When does the tail 1/r⁵ + 1/r¹⁰ outside a hard core first bind in the s wave? Pointwise and averaged bounds

Take H = −∇² − g v(r) (ħ = 1, mass ½) in the continuum in three dimensions, with v(r) = 1/r⁵ + 1/r¹⁰ outside a hard core at r = 1, where the wavefunction vanishes. Bound states with ℓ = 0 appear at g = g₁, g₂, …. Write the radial function at zero energy as f/r, and bound g₁ by iterating from f₀ = 1 − 1/r. Compare the start 1 − 1/r⁴, and the case of ℓ = 1.

Bounds are rounded outwards (lower ones down, upper ones up), and Temple's parameter ρ is rounded down. Errors and gaps come from the printed numbers.

Let h = Gf be the bounded solution of −h″ = v f with h(1) = 0. G has a positive kernel and eigenvalues 1/gⱼ, so g₁ lies between the extremes of f/Gf for any positive f (Collatz–Wielandt). Put fₙ₊₁ = Gfₙ.

v f₀ = 1/r⁵ − 1/r⁶ + 1/r¹⁰ − 1/r¹¹
f₁ = 13/360 − 1/(12r³) + 1/(20r⁴) − 1/(72r⁸) + 1/(90r⁹)
f₀/f₁ has an interior minimum just above 15.2 at r ≈ 1.2, and has its maximum 1/(13/360) = 360/13 ≈ 27.692 at r = ∞.
v f₁ = 13/(360r⁵) − 1/(12r⁸) + 1/(20r⁹) + 13/(360r¹⁰) − 7/(72r¹³) + 11/(180r¹⁴) − 1/(72r¹⁸) + 1/(90r¹⁹)
f₂ = 605747/294053760 − 13/(4320r³) + 1/(504r⁶) − 1/(1120r⁷) − 13/(25920r⁸) + 7/(9504r¹¹) − 11/(28080r¹²) + 1/(19584r¹⁶) − 1/(27540r¹⁷)
f₁/f₂ has an interior minimum just above 16.14 at r ≈ 1.02, and has its maximum (13/360)/(605747/294053760) = 10618608/605747 ≈ 17.530 at r = ∞. Then f₃ and f₄ are found in the same way, but not written out.

G is symmetric, so aᵢ₊ⱼ = ∫₁^∞ v fᵢ fⱼ dr depends only on i + j, and each aₖ/aₖ₊₁ is a Rayleigh quotient above g₁.
a₀ = 1/4 − 2/5 + 1/6 + 1/9 − 1/5 + 1/11 = 37/1980 ≈ 0.01868687
a₁ = 132469/119041650 ≈ 0.001112795, a₀/a₁ = 48939345/2914318 ≈ 16.79273
a₂ = 455063/6805244160 ≈ 0.00006686946, a₁/a₂ ≈ 16.64131
a₃ ≈ 4.0255776×10⁻⁶, a₂/a₃ ≈ 16.61115
a₄ ≈ 2.4244051×10⁻⁷, a₃/a₄ ≈ 16.60439

Temple's inequality needs a number ρ ≤ g₂. Here Tr G = ∫₁^∞ r v (1 − 1/r) dr = 7/72 ≈ 0.097222, so g₁ ≤ a₁/a₂ ≤ 16.65 gives g₂ ≥ 1/(7/72 − 1/16.65) ≥ 26.9. With ρ = 26.9, g₁ ≥ (ρaₖ₊₁ − aₖ)/(ρaₖ₊₂ − aₖ₊₁) if the numerator is positive, and k = 0 gives about 0.0112473/0.000685993. The row for fₙ gives the extremes of fₙ₋₁/fₙ, and then Temple's lower and Rayleigh's upper bound from the unrounded moments up to a₂ₙ, each pair with its relative gap.

iterate | least ratio | greatest | gap/g₁ | Temple | Rayleigh | gap/g₁
f₁ | 15.2 | 27.7 | 75% | 16.39 | 16.642 | 1.5%
f₂ | 16.14 | 17.53 | 8.4% | 16.5935 | 16.6044 | 0.066%
f₃ | 16.46 | 16.78 | 1.9% | 16.60181 | 16.60243 | 0.0037%
f₄ | 16.564 | 16.641 | 0.46% | 16.602274 | 16.6023103 | 0.00022%

A validated node count gives 16.60230305 < g₁ < 16.60230306, and g₂ ≈ 68.06. Measured from the middle of that interval, the last step divided the least ratio's error by 3.7 and Rayleigh's by 18. Knowing g₂ ≥ 68 would raise Temple's bound at f₂ to 16.602212, and cut its error from 0.053% to 0.00055%.

Starting instead from f₀ = 1 − 1/r⁴:
v f₀ = 1/r⁵ − 1/r⁹ + 1/r¹⁰ − 1/r¹⁴
f₁ = 239/3276 − 1/(12r³) + 1/(56r⁷) − 1/(72r⁸) + 1/(156r¹²)
f₀/f₁ has its minimum 1/(239/3276) = 3276/239 ≈ 13.707 at r = ∞, and has its maximum, from the slopes, 4/(149/936) = 3744/149 ≈ 25.128 at r = 1. Indeed f₀ − (3276/239)f₁ = z³(1 − z)(546 + 68z + 68z² + 68z³ − 49z⁴ + 42z⁵ + 42z⁶ + 42z⁷ + 42z⁸)/478 ≥ 0, with z = 1/r.
v f₁ = 239/(3276r⁵) − 1/(12r⁸) + 239/(3276r¹⁰) + 1/(56r¹²) − 7/(72r¹³) + 53/(2184r¹⁷) − 1/(72r¹⁸) + 1/(156r²²)
f₂ = 2028893/441080640 − 239/(39312r³) + 1/(504r⁶) − 239/(235872r⁸) − 1/(6160r¹⁰) + 7/(9504r¹¹) − 53/(524160r¹⁵) + 1/(19584r¹⁶) − 1/(65520r²⁰)
f₁/f₂ has its minimum (239/3276)/(2028893/441080640) = 32178960/2028893 ≈ 15.860 at r = ∞, and has its maximum, from the slopes, (149/936)/(1581985/176432256) = 28085904/1581985 ≈ 17.754 at r = 1.
a₀ = 1/4 − 1/4 + 1/9 + 1/12 − 2/13 + 1/17 = 791/7956 ≈ 0.09942182
a₁ ≈ 0.005888533, a₀/a₁ ≈ 16.88397
a₂ ≈ 0.0003532690, a₁/a₂ ≈ 16.66869
So a₁/a₂ gives g₁ ≤ 16.669, an error of 0.40% instead of 0.24%, and f₁/f₂ lies between 15.86 and 17.8, a gap of 12% instead of 8.4%.

For ℓ = 1, the radial function is f/r², −h″ + 2h′/r = v f with h(1) = 0, and aᵢ₊ⱼ = ∫₁^∞ v fᵢ fⱼ dr/r². From f₀ = 1 − 1/r:
v f₀ = 1/r⁵ − 1/r⁶ + 1/r¹⁰ − 1/r¹¹
f₁ = 365/16632 − 1/(18r³) + 1/(28r⁴) − 1/(88r⁸) + 1/(108r⁹)
f₀/f₁ has an interior minimum just above 26.69 at r ≈ 1.3, and has its maximum 1/(365/16632) = 16632/365 ≈ 45.567 at r = ∞. Then f₂ is found in the same way, but not written out.
a₀ = 1/6 − 2/7 + 1/8 + 1/11 − 1/6 + 1/13 = 57/8008 ≈ 0.007117882
a₁ = 375253/1459956960 ≈ 0.0002570302, a₀/a₁ = 135093420/4878289 ≈ 27.69279
a₂ ≈ 9.3022792×10⁻⁶, a₁/a₂ ≈ 27.63088
a₃ ≈ 3.3680503×10⁻⁷, a₂/a₃ ≈ 27.61918
a₄ ≈ 1.2195753×10⁻⁸, a₃/a₄ ≈ 27.61658
Tr G² = 46199/31284792 ≈ 0.0014767 and g₁ ≤ a₁/a₂ ≤ 27.64 allow ρ = 77.2. Temple's quotient at f₂ is about 0.00001669907/(6.047071×10⁻⁷), so the moments give 27.61513 ≤ g₁ ≤ 27.61659, while f₁/f₂ lies between 27.41 and 29.1. These gaps are 0.0053% and 6.1% of the node count's g₁ ≈ 27.616.